Casimir bounds for Fe₁₄ as a polyhedron of 4 triangles, 4 quadrilaterals and 4 pentagons

All 14 sites are Fe³⁺ (s = 5/2). H = Σ J Sᵢ·Sⱼ over 24 bonds (model values, cm⁻¹):
J = 30 on 3–4, 6–7, 8–9, 11–12
J = 20 on 1–2, 1–4, 1–9, 2–3, 2–8, 4–5, 4–12, 5–7, 6–13, 7–8, 7–14, 8–10, 10–12, 11–14, 12–13, 13–14
J = 10 on 3–5, 5–6, 9–10, 10–11
Bound E₀, the lowest of its 7.8×10¹⁰ energies, by splitting H into solvable pieces.

Bounds, including those in the coupled state's steps, are rounded outwards (lower ones down, upper ones up). Gaps, the slack and its shares come from the printed numbers.

If H is a sum of pieces, E₀ is at least the sum of their lowest eigenvalues. S(A) sums the spins on the sites A, so S(A)² = Σ s(s+1) + 2Σ Sᵢ·Sⱼ. Two such spins of sizes a and b, coupled to c (written a ⊗ b → c), have S(A)·S(B) = [c(c+1) − a(a+1) − b(b+1)]/2. Images are under the 4 symmetries generated by (1 2)(3 9)(4 8)(5 10)(6 11)(7 12)(13 14) and (1 13)(2 14)(3 11)(4 12)(5 10)(6 9)(7 8).

Minimizing each bond, E₀ ≥ −16×20×(5/2)×(5/2 + 1) − 4×30×(5/2)×(5/2 + 1) − 4×10×(5/2)×(5/2 + 1) = −4200. That would need S₄·S(1,3,5,12) = −4×8.75 = −35, below its minimum −27.5.

A star is a site with some of its neighbours. A linear program shares the couplings among stars:
  10 S₄·S(1,3,5,12) ≥ −10×(5/2)×(10 + 1) = −275; likewise S₇·S(5,6,8,14), S₈·S(2,7,9,10) and S₁₂·S(4,10,11,13)
  10 S₃·S(2,4,5) ≥ −10×(5/2)×(15/2 + 1) = −212.5; likewise S₆·S(5,7,13), S₉·S(1,8,10) and S₁₁·S(10,12,14)
  10 S₄·S(1,3,5) ≥ −10×(5/2)×(15/2 + 1) = −212.5; likewise S₇·S(5,6,14), S₈·S(2,9,10) and S₁₂·S(10,11,13)
  10 S₁·S(2,9) ≥ −10×(5/2)×(5 + 1) = −150; likewise S₂·S(1,3), S₁₃·S(6,14) and S₁₄·S(11,13)
Pairs in several pieces get their full J: 2×10 = 20 on 1–2, 1–4, 1–9, 4–5, 4–12; 3×10 = 30 on 3–4 (and pairs equivalent by symmetry). So E₀ ≥ −4×275 − 4×212.5 − 4×212.5 − 4×150 = −3400. No weights do better: ⟨Sᵢ·Sⱼ⟩ = −7.5 on 1–2, 1–9, 2–3, 3–4, 4–5, 5–7, 6–7, 6–13, 8–9, 8–10, 10–12, 11–12, 11–14, 13–14; −6.25 on 1–4, 2–8, 3–5, 4–12, 5–6, 7–8, 7–14, 9–10, 10–11, 12–13 obeys all such inequalities at this energy. But it makes S(3,4,5)² = 26.25 + 2×(−2×7.5 − 6.25) = −16.25, below its minimum 0.75.

Adding triangles:
  10 S₄·S(1,3,5,12) ≥ −10×(5/2)×(10 + 1) = −275; likewise S₇·S(5,6,8,14), S₈·S(2,7,9,10) and S₁₂·S(4,10,11,13)
  10 S₁·S(2,4,9) ≥ −10×(5/2)×(15/2 + 1) = −212.5; likewise S₂·S(1,3,8), S₁₃·S(6,12,14) and S₁₄·S(7,11,13)
  10 S₃·S(2,4) ≥ −10×(5/2)×(5 + 1) = −150; likewise S₆·S(7,13), S₉·S(1,8) and S₁₁·S(12,14)
  5 S(3,4,5)² ≥ 5×(1/2)×(3/2) = 3.75; likewise S(5,6,7)², S(8,9,10)² and S(10,11,12)²
Pairs in several pieces get their full J: 2×10 = 20 on 1–2, 1–4, 1–9, 4–5, 4–12; 3×10 = 30 on 3–4 (and pairs equivalent by symmetry). Subtract the squares' s(s+1) terms, 60×8.75 = 525. So E₀ ≥ −4×275 − 4×212.5 − 4×150 + 4×3.75 − 525 = −3060. Bicliques such as S(1,3)·S(2,4) gain nothing.

S(A)², S(B)² and S(A)·S(B) commute, so mixed pieces are solvable too, bonded or not:
  13.3 S₄·S(1,3,5,12) + 1.65 S(1,3,5,12)² is least at 5/2 ⊗ 10 → 15/2: 13.3×(−27.5) + 1.65×110 = −184.25 [4 images]
  10 S₁·S(2,4,9) ≥ −10×(5/2)×(15/2 + 1) = −212.5; likewise S₂·S(1,3,8), S₁₃·S(6,12,14) and S₁₄·S(7,11,13)
  −3.3 S₁·S(3,4,5) + 1.65 S(3,4,5)² is least at 5/2 ⊗ 5/2 → 5: −3.3×6.25 + 1.65×8.75 = −6.1875 [4 images]
  −3.3 S₄·S(10,11,12) + 1.7 S(10,11,12)² is least at 5/2 ⊗ 3/2 → 4: −3.3×3.75 + 1.7×3.75 = −6 [4 images]
  10 S₃·S(2,4) ≥ −10×(5/2)×(5 + 1) = −150; likewise S₆·S(7,13), S₉·S(1,8) and S₁₁·S(12,14)
  −3.3 S₁·S₁₂ ≥ −3.3×(5/2)×(5/2) = −20.625; likewise S₂·S₇, S₄·S₁₃ and S₈·S₁₄
Pairs in several pieces get their full J: 2×10 = 20 on 1–2, 1–9; 3.3 − 3.3 = 0 on 1–3, 1–5, 1–12, 3–12, 4–10; 13.3 + 10 − 3.3 = 20 on 1–4; 13.3 + 10 + 3.4 + 3.3 = 30 on 3–4; 3.4 + 2×3.3 = 10 on 3–5; 13.3 + 3.4 + 3.3 = 20 on 4–5; 2×13.3 − 2×3.3 = 20 on 4–12 (and pairs equivalent by symmetry). Subtract the squares' s(s+1) terms, 66.6×8.75 = 582.75. So E₀ ≥ −4×184.25 − 4×212.5 − 4×6.1875 − 4×6 − 4×150 − 4×20.625 − 582.75 = −2901.

Any state's mean energy bounds E₀ from above. A collinear state with 2, 4, 7, 9, 10, 11, 13 down frustrates 3–5, 5–6, 9–10, 10–11 and gives −4×187.5 − 16×125 + 4×62.5 = −2500. In a coupled state Sᵢ acts as gᵢS(A) (projection theorem), with g = 1 at first. Joining A to B adds the energy K times the product S(A)·S(B), where K = Σ J gᵢgⱼ over the bonds between them:
  Align S(1,5,8) to 15/2: g = 1/3.
  Align S(6,14) to 5: g = 1/2.
  Align S(7,10,11,13) to 10: g = 1/4, inner bonds 10×6.25 = 62.5.
  S(1,5,8) with S₉, 15/2 ⊗ 5/2 → 5: product (30 − 63.75 − 8.75)/2 = −21.25, K = 20×(1/3) + 30×(1/3) = 50/3, energy −2125/6; g scales by (63.75 − 21.25)/30 = 17/12 and −5/12.
  S(1,5,8,9) with S₃, 5 ⊗ 5/2 → 15/2: product (63.75 − 30 − 8.75)/2 = 12.5, K = 10×(17/36) = 85/18, energy 2125/36; g scales by (30 + 12.5)/63.75 = 2/3 and 1/3.
  S(1,3,5,8,9) with S₂, 15/2 ⊗ 5/2 → 5: product (30 − 63.75 − 8.75)/2 = −21.25, K = 2×20×(17/54) + 20×(1/3) = 520/27, energy −11050/27; g scales by (63.75 − 21.25)/30 = 17/12 and −5/12.
  S(1,2,3,5,8,9) with S₁₂, 5 ⊗ 5/2 → 15/2: product (63.75 − 30 − 8.75)/2 = 12.5, K = 0, energy 0; g scales by (30 + 12.5)/63.75 = 2/3 and 1/3.
  S(1,2,3,5,8,9,12) with S₄, 15/2 ⊗ 5/2 → 5: product (30 − 63.75 − 8.75)/2 = −21.25, K = 2×20×(289/972) + 30×(17/54) + 20×(1/3) = 6805/243, energy < −595.08; g scales by (63.75 − 21.25)/30 = 17/12 and −5/12.
  S(1…5,8,9,12) with S(6,14), 5 ⊗ 5 → 10: product (110 − 30 − 30)/2 = 25, K = 10×(4913/11664)×(1/2) < 2.1061, energy < 52.66; g scales by 1/2 and 1/2.
  S(1…6,8,9,12,14) with S(7,10,11,13), 10 ⊗ 10 → 0: product (0 − 110 − 110)/2 = −110, K = 3×20×(4913/23328)×(1/4) + 30×(1/4)×(1/4) + 4×20×(1/4)×(1/4) + 10×(−1445/7776)×(1/4) + 2×20×(17/72)×(1/4) + 30×(17/72)×(1/4) > 13.70145, energy < −1507.15.
So E₀ ≤ 62.5 − 2125/6 + 2125/36 − 11050/27 − 595.08 + 52.66 − 1507.15 < −2691.4, with S = 0.

method | certified E₀ | relative gap to −2789.3
24 bonds | ≥ −4200.0 | 51%
+ 98 stars | ≥ −3400.0 | 22%
+ 4 triangles | ≥ −3060.0 | 9.7%
+ 4 bicliques | ≥ −3060.0 | 9.7%
24 pieces as above | ≥ −2901.0 | 4.0%
best mixed pieces found on pairs, ≤ 6 connected sites, stars or bicliques (0.9 s) | ≥ −2900.1 | 4.0%
SDP, ⟨O†O⟩ ≥ 0 for O linear in the spins (28 moments, <0.1 s) | ≥ −3500.1 | 25%
SDP, O quadratic (1127 moments, 3 s) | ≥ −2794.0 | 0.17%
collinear | ≤ −2500.0 | 10%
coupled | ≤ −2691.4 | 3.5%
matrix-product state (80 multiplets kept, S = 0, 5 s) | ≤ −2789.3 | 0

Uncertified ⟨Sᵢ·Sⱼ⟩, averaged over images, in the matrix-product state (coupled state in brackets): −6.97 (−6.78) on 1–2, −6.52 (−6.59) on 1–4, −7.21 (−6.98) on 1–9, −7.15 (−6.79) on 3–4, 5.90 (5.63) on 3–5, −6.82 (−6.10) on 4–5, −6.13 (−6.44) on 4–12. The last split's slack, −2789.3 + 2901 = 111.7, divides among its pieces by how far their means in that state (from unrounded correlations) exceed their minima:
piece | mean | minimum | share with images
10 S₃·S(2,4) | −143.6 | −150 | 23%
10 S₁·S(2,4,9) | −207.0 | −212.5 | 20%
−3.3 S₄·S(10,11,12) + 1.7 S(10,11,12)² | −0.6 | −6 | 19%
−3.3 S₁·S(3,4,5) + 1.65 S(3,4,5)² | −1.2 | −6.1875 | 18%
13.3 S₄·S(1,3,5,12) + 1.65 S(1,3,5,12)² | −181.4 | −184.25 | 10%
−3.3 S₁·S₁₂ | −18.0 | −20.625 | 9%
Rounding makes the shares total 99%.